Shooting with a truncated series for a quadratic-plus-quartic potential in two dimensions

(a) A particle in two dimensions has H = −∇² + V with V = 2r⁴ − 2r² (ħ²/2m = 1). E₀ is its lowest energy. Enclose E₀ with a few terms of a Taylor series.
(b) As in (a), with V = 9r⁴ − 2r².

(a) The ground state has no node, so work among radial states. Here ∇²ψ = ψ″ + ψ′/r, with weight r.

Solve (H − E)Pφ = 0 by a series P = Σcₙrⁿ with c₀ = 1, and cut it off, leaving (H − E)Pφ = Rφ. If P > 0 and R ≥ 0, Barta's inequality gives E₀ ≥ E. If R ≤ 0 up to a first zero of P, then Pφ cut off there is a trial state, and E₀ ≤ E.

With E = 1 and φ = e^(−r²), n²cₙ = (4n − 5)cₙ₋₂ − 6cₙ₋₄ + 2cₙ₋₆. So c₂ = 3/4 and c₄ = (33/4 − 6)/16 = 9/64. Stopping there,
  P = 9r⁴/64 + 3r²/4 + 1 > 0
  R = 9r⁸/32 + 21r⁶/32 + 11r⁴/64 ≥ 0
so E₀ ≥ 1.

With E = 2 and φ = e^(−3r²/4), n²cₙ = (3n − 5)cₙ₋₂ − (17/4)cₙ₋₄ + 2cₙ₋₆. So c₂ = 1/4 and c₄ = (7/4 − 17/4)/16 = −5/32. Stopping there,
  P(2) = 1 + 1 − 5/2 < 0
  −R = 5r⁸/16 − 149r⁶/128 + 35r⁴/32 = (5/16)r⁴(r² − 149/80)² + 199r⁴/20480 ≥ 0 up to r = 2
so E₀ ≤ 2.

So 1.00 ≤ E₀ ≤ 2.00, a gap of 43% of the zero-point energy (2.30). Numerically (uncertified) E₀ ≈ 1.804. On the same scale the lower bound misses it by 35%, and the upper by 8.5%.

(b) With E = 7/2 and φ = e^(−3r²/4), n²cₙ = (3n − 13/2)cₙ₋₂ − (17/4)cₙ₋₄ + 9cₙ₋₆. So c₂ = (−1/2)/4 = −1/8, c₄ = (−11/16 − 17/4)/16 = −79/256 and c₆ = (−1817/512 + 17/32 + 9)/36 = 1021/6144. Stopping there,
  P = 1021r⁶/6144 − 79r⁴/256 − r²/8 + 1 = (r² − 2)²(1021r²/6144 + 1/4) + 163r⁴/1536 + 323r²/1536 > 0
  R = 3063r¹⁰/2048 − 85613r⁸/24576 + 38027r⁶/12288 = (3063/2048)r⁶(r² − 4/3)² + 12403r⁸/24576 + 1785r⁶/4096 ≥ 0
so E₀ ≥ 7/2 = 3.5.

With E = 4 and φ = e^(−3r²/2), n²cₙ = (6n − 10)cₙ₋₂ − 11cₙ₋₄ + 9cₙ₋₆. So c₂ = 2/4 = 1/2, c₄ = (7 − 11)/16 = −1/4, c₆ = (−13/2 − 11/2 + 9)/36 = −1/12 and c₈ = (−19/6 + 11/4 + 9/2)/64 = 49/768. Stopping there,
  P = 49r⁸/768 − r⁶/12 − r⁴/4 + r²/2 + 1 = r²(r² − 8/3)²(49r²/768 + 37/144) + (2/3)(r² − 1)² + r²/162 + 1/3 > 0
  R = 147r¹²/256 − 1115r¹⁰/768 + 713r⁸/384 = (147/256)r⁸(r² − 3/2)² + 13r¹⁰/48 + 1735r⁸/3072 ≥ 0
so E₀ ≥ 4.

With E = 9/2 and φ = e^(−3r²/2), n²cₙ = (6n − 21/2)cₙ₋₂ − 11cₙ₋₄ + 9cₙ₋₆. So c₂ = (3/2)/4 = 3/8 and c₄ = (81/16 − 11)/16 = −95/256. Stopping there,
  P(2) = 1 + 3/2 − 95/16 < 0
  −R = 855r⁸/256 − 1909r⁶/256 + 2349r⁴/512 = (855/256)r⁴(r² − 7/6)² + 43r⁶/128 + 43r⁴/1024 ≥ 0 up to r = 2
so E₀ ≤ 9/2 = 4.5.

So 4.00 ≤ E₀ ≤ 4.50, a gap of 12% of the zero-point energy (4.34). Numerically (uncertified) E₀ ≈ 4.228. On the same scale the lower bounds 3.50 and 4.00 miss it by 17% and 5.3%, and the upper by 6.3%.